The spinless Salpeter equation for a particle of mass 1 in a potential that changes its power

In the continuum in three dimensions (ħ = c = 1), H = √(p² + 1) + V(r), with V = 0.5r√(1 + r²). Bound the lowest level E for ℓ = 0, 1 and 3. Gaps are relative to the kinetic energy, without the rest mass.

Bounds are rounded outwards (lower ones down, upper ones up). Gaps and other percentages come from the printed numbers.

Two local substitutes for the root give lower bounds. One is Herbst's inequality, which in the sector ℓ is |p| ≥ C/r with C = 2Γ(ℓ/2 + 1)²/Γ(ℓ/2 + ½)². It's applied after √(p² + 1) ≥ s|p| + √(1 − s²) for any s in [0, 1]. The other uses that the square root is operator monotone: for any φ(r), 1 + p² ≥ M = 1 + φ′ + (2ℓ + 2)φ/r − φ², so H ≥ V + √M if M ≥ 0. From above, the root lies below each tangent (1 + p² + μ²)/(2μ), which gives a Schrödinger operator, and Ritz's method can take it exactly in momentum space. All bounds are proved in interval arithmetic. Brackets show the gap to the best bound on the other side.

For ℓ = 0, where the kinetic energy is about 0.721 (uncertified):
- With C = 2/π and s = 0.67, V + 0.67C/r ≥ 1.036, with its minimum at r ≈ 0.72, and the mass adds about 0.7424, so E ≥ 1.778 (90%).
- φ = 1.9r e^(−0.5r) gives M = 1 + 5.7e^(−0.5r) − 0.95r e^(−0.5r) − 3.61r²e^(−r) and E ≥ 2.304 (17%), tightest at r ≈ 0.99.
- φ = 2.58r e^(−0.5r) − 0.501r/√(0.25 + r²) gives M = 1 − 1.503/√(0.25 + r²) + 7.74e^(−0.5r) − 1.29r e^(−0.5r) − 0.251001r²/(0.25 + r²) + 2.58516r²e^(−0.5r)/√(0.25 + r²) + 0.501r²/(0.25 + r²)^(3/2) − 6.6564r²e^(−r) and E ≥ 2.342 (12%), tightest at r ≈ 0.20 and 0.94.
- The best φ solves a Klein–Gordon problem: a validated node count shows 1 + p² ≥ max(2.386 − V, 0)², so E ≥ 2.386 (5.9%).
- The nonrelativistic tangent μ = 1 adds 1 to the level of p²/2 + V, at most 1.7029, so E ≤ 2.703 (44%).
- The tangent μ = 1.74 adds about 1.1574 to the level of p²/3.48 + V, at most 1.3317, so E ≤ 2.490 (14%).
- The radial function e^(−1.7r) has ⟨V⟩ ≈ 0.7002 and ⟨p²⟩ = 2.89, so Jensen's inequality would put its kinetic term below 1.9724. Its momentum density, ∝ p²/(p² + 2.89)⁴, gives about 1.8135, so E ≤ 2.514 (18%).
- Polynomials of 4, 6 and 8 terms times e^(−3r) give E ≤ 2.42939, 2.42868 and 2.42867 (1.6 s).
So 2.386 ≤ E ≤ 2.42867, a gap of 5.9%. The last Ritz step gained under 0.1% of that.

For ℓ = 1, where the kinetic energy is about 1.15 (uncertified):
- With C = π/2 and s = 0.83, V + 0.83C/r ≥ 2.001, with its minimum at r ≈ 1.1, and the mass adds about 0.558, so E ≥ 2.55 (53%).
- φ = 7.4r/(4 + r²) gives M = 1 + 37/(4 + r²) − 69.56r²/(4 + r²)² and E ≥ 3.03 (11%), tightest at r ≈ 1.3.
- φ = 7.8r/(4 + r²) − 0.29r/(1 + r²) gives M = 1 − 1.45/(1 + r²) + 39/(4 + r²) + 0.4959r²/(1 + r²)² + 4.524r²/((1 + r²)(4 + r²)) − 76.44r²/(4 + r²)² and E ≥ 3.04 (10%), tightest at r ≈ 0 and 1.2.
- The best φ gives E ≥ 3.123 (3.1%).
- The nonrelativistic tangent μ = 1 adds 1 to the level of p²/2 + V, at most 2.7218, so E ≤ 3.722 (52%).
- The tangent μ = 2.2 adds about 1.3273 to the level of p²/4.4 + V, at most 1.8980, so E ≤ 3.226 (9.0%).
- The radial function r e^(−2.1r) has ⟨V⟩ ≈ 1.0564 and ⟨p²⟩ = 4.41, so Jensen's inequality would put its kinetic term below 2.3260. Its momentum density, ∝ p⁴/(p² + 4.41)⁶, gives about 2.1837, so E ≤ 3.241 (10%).
- Polynomials of 4, 6 and 8 terms times r e^(−4r) give E ≤ 3.15944, 3.15845 and 3.15838 (2.0 s).
So 3.123 ≤ E ≤ 3.15838, a gap of 3.1%. The last Ritz step gained 0.20% of that.

For ℓ = 3, where the kinetic energy is about 1.93 (uncertified):
- With C = 9π/8 and s = 0.93, V + 0.93C/r ≥ 3.542, with its minimum at r ≈ 1.5, and the mass adds about 0.3676, so E ≥ 3.90 (27%).
- φ = 10r/(4 + r²) gives M = 1 + 90/(4 + r²) − 120r²/(4 + r²)² and E ≥ 4.26 (8.5%), tightest at r ≈ 1.6.
- φ = 12.7r/(4 + r²) − 1.2r/(1 + r²) gives M = 1 − 10.8/(1 + r²) + 114.3/(4 + r²) + 0.96r²/(1 + r²)² + 30.48r²/((1 + r²)(4 + r²)) − 186.69r²/(4 + r²)² and E ≥ 4.30 (6.4%), tightest at r ≈ 1.6.
- The best φ gives E ≥ 4.403 (1.1%).
- The nonrelativistic tangent μ = 1 adds 1 to the level of p²/2 + V, at most 4.7349, so E ≤ 5.735 (69%).
- The tangent μ = 3 adds about 1.6667 to the level of p²/6 + V, at most 2.8241, so E ≤ 4.491 (4.6%).
- The radial function r³ e^(−3r) has ⟨V⟩ ≈ 1.4718 and ⟨p²⟩ = 9, so Jensen's inequality would put its kinetic term below 3.1623. Its momentum density, ∝ p⁸/(p² + 9)¹⁰, gives about 3.0259, so E ≤ 4.498 (4.9%).
- Polynomials of 4, 6 and 8 terms times r³ e^(−5r) give E ≤ 4.42461, 4.42390 and 4.42382 (1.9 s).
So 4.403 ≤ E ≤ 4.42382, a gap of 1.1%. The last Ritz step gained 0.38% of that.

The step from ℓ = 0 to ℓ = 1 is therefore between 0.694 and 0.773.